Exactly solvable pieces for the spin-1/2 Heisenberg model on the triangular kagome lattice with the short diagonals of its dodecagons, J = (1/2, 1/2, 2/3, 1)

Spins 1/2 sit on the infinite triangular kagome lattice with the short diagonals of its dodecagons. Its 2D cell has nine sites (A1 to A3, B1 to B6), and B1(0,−1) is B1 shifted by (0,−1) cells. Each cell's 30 bonds form four symmetry classes:
class 1, J₁ = 1/2: A1–B1(0,−1), A1–B3(1,−1), A1–B4, A1–B6, A2–B1, A2–B2, A2–B4, A2–B5, A3–B2, A3–B3, A3–B5(−1,0), A3–B6 (making a connected net)
class 2, J₂ = 1/2: B1–B3(1,0), B1–B5, B2–B4, B2–B6, B3–B5(−1,0), B4–B6 (making triangles)
class 3, J₃ = 2/3: A1–A2, A1–A2(0,−1), A1–A3, A1–A3(1,−1), A2–A3, A2–A3(1,0) (short diagonals, making a connected net)
class 4, J₄ = 1: B1–B2, B1–B6(0,1), B2–B3, B3–B4(−1,1), B4–B5, B5–B6(1,0) (short diagonals, making hexagons)
H = Σ J Sᵢ·Sⱼ counts each bond once, with ħ = 1. Bound the ground-state energy per site, e.

Decimal bounds are rounded outwards (lower ones down, upper ones up). Gaps and percentages come from the printed numbers.

Let cₖ be the mean of ⟨S·S⟩ over class k. The classes have 4/3, 2/3, 2/3 and 2/3 bonds per site, so e = (2/3)c₁ + (1/3)c₂ + (4/9)c₃ + (2/3)c₄. An operator inequality on a small piece, averaged over its symmetry copies, constrains c₁, c₂, c₃ and c₄ in any state. Minimizing e under such constraints gives a lower bound. A piece's sites are numbered as listed, and a sum of spins shares its letter with its quantum number.

Single bonds allow −3/4 ≤ c₁, c₂, c₃, c₄ ≤ 1/4, so e ≥ −19/12, with the optimum c = (−3/4, −3/4, −3/4, −3/4).

Stars.
(a) On the four-arm star {A1, A2, A3, A2(0,−1), A3(1,−1)}, K = S₂+S₃+S₄+S₅ and T = S₁+K give S₁·K = (1/2)T(T+1) − (1/2)K(K+1) − 3/8, with minimum −3/2 at (K, T) = (2, 3/2) (next −1 at (1, 1/2), then 0 at (0, 1/2)). Its four bonds of class 3 give 4c₃ ≥ −3/2, which the last optimum's −3 violates.
(b) The four-arm star {B1, A2, B2, A1(0,1), B6(0,1)} has the levels of (a). Its bonds 1–2, 1–4 (class 1) and 1–3, 1–5 (class 4) give 2c₁ + 2c₄ ≥ −3/2, which the last optimum's −3 violates.
(c) On the six-arm star {B1, A2, B2, B5, A1(0,1), B3(1,0), B6(0,1)}, K = S₂+…+S₇ and T = S₁+K give S₁·K = (1/2)T(T+1) − (1/2)K(K+1) − 3/8, with minimum −2 at (K, T) = (3, 5/2) (next −3/2 at (2, 3/2), then −1 at (1, 1/2)). Its bonds 1–2, 1–5 (class 1), 1–4, 1–6 (class 2) and 1–3, 1–7 (class 4) give 2c₁ + 2c₂ + 2c₄ ≥ −2, which the last optimum's −9/2 violates.
By (a), (b) and (c), e = (1/9)(4c₃) + (1/6)(2c₁ + 2c₄) + (1/6)(2c₁ + 2c₂ + 2c₄) ≥ −1/6 − 1/4 − 1/3 = −3/4, now at c = (−1/4, −1/4, −3/8, −1/2).

Simplices.
(d) On the triangle {A2, B1, B2}, T = S₁+S₂+S₃ gives S₁·S₂ + S₁·S₃ + S₂·S₃ = (1/2)T(T+1) − 9/8, with minimum −3/4 at T = 1/2 (next 3/4 at 3/2). Its bonds 1–2, 1–3 (class 1) and 2–3 (class 4) give 2c₁ + c₄ ≥ −3/4, which the last optimum's −1 violates.
(e) The triangle {A1, A2, A3} has the levels of (d). Its three bonds of class 3 give 3c₃ ≥ −3/4, which the last optimum's −9/8 violates.
The new optimum also rests on a piece of an earlier kind.
(f) The four-arm star {B1, B2, B5, B3(1,0), B6(0,1)} has the levels of (a). Its bonds 1–3, 1–4 (class 2) and 1–2, 1–5 (class 4) give 2c₂ + 2c₄ ≥ −3/2, which the last optimum's −3/2 just meets.
By (f), (d) and (e), e = (1/6)(2c₂ + 2c₄) + (1/3)(2c₁ + c₄) + (4/27)(3c₃) ≥ −1/4 − 1/4 − 1/9 = −11/18, now at c = (−1/8, −1/4, −1/4, −1/2).

Complete multipartite pieces gain nothing, as c = (−1/8, −1/4, −1/4, −1/2) still satisfies all 12 inequalities kept for these pieces, which aren't listed here.

Pieces with weighted inner bonds.
(g) On the 5-site piece {B1, B2, B6(0,1), B5, B3(1,0)}, K = S₄+S₅, L = S₂+S₃+K and T = S₁+L give 2S₁·L + S₄·S₅ = T(T+1) − L(L+1) + (1/2)K(K+1) − 3/2, with minimum −11/4 at (K, L, T) = (0, 1, 1/2) and (1, 2, 3/2) (next −7/4 at (1, 1, 1/2)). Its bonds 1–4, 1–5, 4–5 (class 2) and 1–2, 1–3 (class 4), counted with their weights, give 5c₂ + 4c₄ ≥ −11/4, which the last optimum's −13/4 violates.
(h) On the bow tie {B1, A2, B2, A1(0,1), B6(0,1)}, K = S₂+S₃, L = S₄+S₅, M = K+L and T = S₁+M give 2S₁·M + S₄·S₅ + S₂·S₃ = T(T+1) − M(M+1) + (1/2)L(L+1) + (1/2)K(K+1) − 9/4, with minimum −5/2 at (K, L, M, T) = (0, 1, 1, 1/2) and (1, 1, 2, 3/2) (next −3/2 at (0, 0, 0, 1/2) and (1, 1, 1, 1/2)), up to swapping like groups of sites. Its bonds 1–2, 1–4, 2–3, 4–5 (class 1) and 1–3, 1–5 (class 4), counted with their weights, give 6c₁ + 4c₄ ≥ −5/2, which the last optimum's −11/4 violates.
(i) On the three-triangle windmill {B1, A2, B2, B5, B3(1,0), A1(0,1), B6(0,1)}, K = S₂+S₃, L = S₄+S₅, M = S₆+S₇, N = K+L+M and T = S₁+N give 2S₁·N + S₆·S₇ + S₄·S₅ + S₂·S₃ = T(T+1) − N(N+1) + (1/2)M(M+1) + (1/2)L(L+1) + (1/2)K(K+1) − 3, with minimum −13/4 at (K, L, M, N, T) = (0, 0, 1, 1, 1/2), (0, 1, 1, 2, 3/2) and (1, 1, 1, 3, 5/2) (next −9/4), up to swapping like groups of sites. Its bonds 1–2, 1–6, 2–3, 6–7 (class 1), 1–4, 1–5, 4–5 (class 2) and 1–3, 1–7 (class 4), counted with their weights, give 6c₁ + 5c₂ + 4c₄ ≥ −13/4, which the last optimum's −4 violates.
By (e), (g), (h) and (i), e = (4/27)(3c₃) + (1/18)(5c₂ + 4c₄) + (1/10)(6c₁ + 4c₄) + (1/90)(6c₁ + 5c₂ + 4c₄) ≥ −1/9 − 11/72 − 1/4 − 13/360 = −11/20, now at c = (−1/12, −3/20, −1/4, −1/2).

Trial states give upper bounds.
Point the spins in a plane, with A1 at 0°, A2 at 120°, A3 at 240°, B1 at 75°, B2 at 270°, B3 at 75°, B4 at 150°, B5 at 315°, B6 at 30°, and turn them by 120° and 240° per cell along the two axes. Then c₁ = (1/16)cos 30° + (1/16)cos 45° + (1/16)cos 150° + (1/16)cos 165°, c₂ = (1/4)cos 120°, c₃ = (1/4)cos 120° and c₄ = (1/4)cos 165°, so e ≤ −0.2689.
Put A3, B2 and B5 down and A1, A2, B1, B3, B4 and B6 up, reversing with each step along the second axis. Then 6 of 12, 4 of 6, 4 of 6 and 6 of 6 bonds are antiparallel, so c = (0, −1/12, −1/12, −1/4) and e ≤ −25/108 < −0.2314.
On each antiparallel bond of class 3 or 4, with i up and j down, now apply exp(−2iθ SˣᵢSʸⱼ), and write s = sin θ, u = cos θ. These gates commute, and a partner of spin S shortens a site's mean spin by u^(2S). Summing 2S over a site's partners gives m = 2 (A1, B1, B2, B3, B4, B5, B6) and 3 (A2, A3). With g = uᵐ⁻¹, a gated bond's ⟨S·S⟩ is multiplied by gᵢgⱼ + s(gᵢ + gⱼ), and any other's by u^(2S) for each partner that its ends don't share:
  c₁ = 0
  c₂ = −(1/12)u⁴
  c₃ = −(1/12)u⁴ − (1/12)su − (1/4)su²
  c₄ = −(1/4)u² − (1/2)su
At s = 0.48, c ≈ (0, −0.0494, −0.1768, −0.4029) and e ≤ −0.3636.
Or isolate the bond {A1, A2} and the bonds {B1, B6(0,1)}, {B2, B3} and {B4, B5}, repeated in every cell, and leave the other spin unpolarized. Rotation-averaged ground states make all other bonds vanish. So e ≤ (−1/2 − 3 × 3/4)/9 = −11/36 < −0.3055.

Each row keeps the pieces above it, except in the last column. Gaps run from the exact fractions above to the −0.3636 of the gated state, relative to its magnitude.
pieces added | inequalities kept for these pieces (the strongest for each left side) | e ≥ | gap | e ≥ from these and single bonds
single bonds | 8 | −1.5834 | 335% | −1.5834
stars | 22 | −0.7500 | 106% | −0.7500
simplices | 5 | −0.6112 | 68% | −0.6945
complete multipartite pieces | 12 | −0.6112 | 68% | −0.8426
pieces with weighted inner bonds | 173 | −0.5500 | 51% | −0.5500
The last column also rests on:
  3c₂ ≥ −3/4, from equal weights on the triangle {B1, B5, B3(1,0)}
  2c₂ + 2c₄ ≥ −2, from equal weights on the square {B1, B4, B2, B5} (opposite corners first)
  4c₁ + 2c₂ + 2c₄ ≥ −2, from equal weights on the square pyramid {A1, B4, B1(0,−1), B6, B3(1,−1)}
  4c₁ + c₂ + 3c₃ ≥ −2, from equal weights on the square pyramid {A1, A2, B6, A3, B4}
  6c₃ ≥ −3/2, from weights 1 (1–2, 1–3, 1–4, 1–5, 2–3, 4–5) on the bow tie {A1, A2, A3, A2(0,−1), A3(1,−1)}
  for simplices, e = (1/3)c₄ + (1/3)(2c₁ + c₄) + (1/9)(3c₂) + (4/27)(3c₃) ≥ −1/4 − 1/4 − 1/12 − 1/9 = −25/36
  for complete multipartite pieces, e = (13/27)c₄ + (2/27)(2c₂ + 2c₄) + (1/54)(4c₁ + 2c₂ + 2c₄) + (4/27)(4c₁ + c₂ + 3c₃) ≥ −13/36 − 4/27 − 1/27 − 8/27 = −91/108
  for pieces with weighted inner bonds, e = (2/27)(6c₃) + (1/18)(5c₂ + 4c₄) + (1/10)(6c₁ + 4c₄) + (1/90)(6c₁ + 5c₂ + 4c₄) ≥ −1/9 − 11/72 − 1/4 − 13/360 = −11/20
Of the inequalities kept in all rows together, 198 aren't printed above, as no bound in the table needs them.

So −0.5500 ≤ e ≤ −0.3636. The gated state leaves slack 0.2196 in (e), 0.8914 in (g), 0.8884 in (h) and 1.3914 in (i). Multiplied by 4/27, 1/18, 1/10 and 1/90, that is 17%, 27%, 48% and 8% of the gap of 0.1864. With e ≤ −0.3636, single bonds and the lettered inequalities force c₁ ≥ −0.496; c₂ ≥ −0.523; −0.250 ≤ c₃ ≤ 0.170.

Varying J₁ alone also uses:
  2c₄ ≥ −1, from equal weights on the two-arm star {B1, B2, B6(0,1)}
  11c₁ + 2c₂ + 2c₃ + 2c₄ ≥ −15/4, from weights 5 (1–2) and 2 (1–3, 1–4, 1–5, 2–3, 2–4, 2–5) on the 5-site piece {A1, B4, A2, B6, B3(1,−1)}
  12c₁ + 8c₃ ≥ −4, from weights 2 (1–2, 1–3, 1–4, 1–5, 1–6, 1–7, 1–8, 1–9) and 1 (2–3, 4–5, 6–7, 8–9) on the four-triangle windmill {A1, A2, B4, A3, B6, A2(0,−1), B1(0,−1), A3(1,−1), B3(1,−1)}
The bound is then a broken line:
J₁ | optimal c | e ≥
0 to 3/4 | (−1/12, −3/20, −1/4, −1/2) | −89/180 − (1/9)J₁
3/4 to 5/4 | (−1/6, −3/20, −1/4, −3/8) | −37/90 − (2/9)J₁
5/4 to 15/8 | (−6/25, −3/20, −7/50, −53/200) | −13/45 − (8/25)J₁
15/8 to 2 | (−1/4, −1/8, −1/8, −1/4) | −19/72 − (1/3)J₁